O(5) quantum rotors on the triangular lattice

Each site of the infinite triangular lattice has a unit vector n with 5 components, whose squared angular momentum L² has levels l(l + 3). A site has 6 neighbours.
H = ½ Σ L_i² − (3/2) Σ_⟨ij⟩ n_i·n_j.
Bound the ground-state energy per site, e.

Bounds are rounded outwards (lower ones down, upper ones up). Gaps come from the printed bounds.

Write the coupling as −(9/2)n·γn, where the matrix γ has 1/6 on bonds. Then −1 ≤ γ ≤ 1, and dropping L² gives e ≥ −9/2. Next give each bond the share |γ_ij| of its ends' kinetic energy. Its ground state is rotation invariant, and there it is |γ_ij| times the pendulum L² − 9 cos θ, with cos θ = n_i·n_j, which is tridiagonal on the zonal harmonics C_l, since cos θ C_l = ((l + 3)C_(l+1) + l C_(l−1))/(2l + 3). Its off-diagonal entries are negative, so putting any positive numbers in place of the C_l bounds it by the least ratio of a row's value to its C_l. Successive ratios C_l/C_(l−1) = 0.331, 0.214, 0.149, 0.13, 1, 1, … give at least −2.979. The shares add up to ½ per site, so e ≥ −1.490.

Completing a square gives L_i² ≥ div F_i − F_i² for any tangent field F_i. For a matrix B = b(γ), let F_i be the part of (Bn)_i tangent to the sphere, and s = n_i·(Bn)_i. Then L_i² ≥ 4(B_ii − s) + s² − (Bn)_i², and s² − 4s ≥ −4. What is left of H is a quadratic form in unit vectors, which its extreme eigenvalue bounds, so
e ≥ 2 tr b − 2 − ½ max(b² + 9γ),
with the trace taken per site and the maximum over −1 ≤ γ ≤ 1. Closed walks give tr γ² = 6/6² = 1/6, tr γ³ = 12/6³ = 1/18, tr γ⁴ = 90/6⁴, tr γ⁵ = 360/6⁵ and tr γ⁶ = 2040/6⁶, while tr γ = 0.
b = 2.86 − 1.57γ has tr b = 2.86 and b² + 9γ = 8.1796 + 0.0196γ + 2.4649γ² ≤ 10.665, so e ≥ −1.613.
b = 3.05 − 1.63γ − 0.8γ² has tr b ≈ 2.91667 and b² + 9γ = 9.3025 − 0.943γ − 2.2231γ² + 2.608γ³ + 0.64γ⁴ ≤ 9.387, so e ≥ −0.861.
b = 3.04 − 1.52γ − 0.66γ² − 0.36γ³ has tr b = 2.91 and b² + 9γ = 9.2416 − 0.2416γ − 1.7024γ² − 0.1824γ³ + 1.53γ⁴ + 0.4752γ⁵ + 0.1296γ⁶ ≤ 9.251, so e ≥ −0.806.
The spherical model's b = √(9 − 9γ) has tr b ≥ 2.9031 by Gauss quadrature, so e ≥ −0.694, which is the spin-wave energy less 2.

From above, independent rotors with |ψ|² = exp(κ cos θ) have ⟨cos θ⟩ = m(κ) = I_(5/2)(κ)/I_(3/2)(κ) and energy ½κm − (9/2)m². At κ = 3.7, m = 0.5573 and e ≤ −0.366. Let |ψ|² be the distribution of the directions of Gaussian vectors, each component with covariance R = (9 + 0.061 − 9γ)^(−1/2), plus 0.029 in every entry. Their correlation ρ ≥ 0.2464 across bonds gives ⟨n_i·n_j⟩ = (128/(45π))ρ ₂F₁(½, ½; 7/2; ρ²) ≥ 0.2240. The kinetic energy is ⅛ of the Fisher information under rotations, which forgetting the lengths can't raise. So it is at most (5/2)(R_ii (R⁻¹)_ii − 1) ≤ 0.6078, and e ≤ 0.6078 − 9/2 × 0.2240 ≤ −0.400.

The table collects the lower bounds, by the degree of b. Gaps to −0.400 are relative to the best trial state's |e|, 0.400.
method | e ≥ | gap | seconds
single bonds | −1.490 | 273% | –
degree 1 | −1.613 | 303% | 0.006
degree 2 | −0.861 | 115% | 0.01
degree 3 | −0.806 | 102% | 0.01
degree 5 | −0.728 | 82% | 0.02
degree 8 | −0.703 | 76% | 0.09
square root | −0.694 | 74% | 0.1
So −0.694 ≤ e ≤ −0.400. Second-order perturbation theory gives −(3 × 9/4)/20 ≈ −0.338, above a trial state. Spin waves give −9/2 + 2 × 2.903 ≈ 1.31, above a trial state.

With N components, the coupling scaled as N(N − 1), and the better lower bound's gap relative to the size of the upper bound:
N | factor | e ≥ (bonds) | e ≥ (square root) | e ≤ | state | gap
2 | 0.1 | −0.160 | −0.116 | −0.048 | product | 142%
3 | 0.3 | −0.462 | −0.260 | −0.126 | product | 106%
9 | 3.6 | −5.25 | −2.17 | −1.60 | Gaussian | 36%
16 | 12 | −17.31 | −6.70 | −5.66 | Gaussian | 18%
32 | 49.6 | −70.98 | −26.41 | −24.28 | Gaussian | 8.8%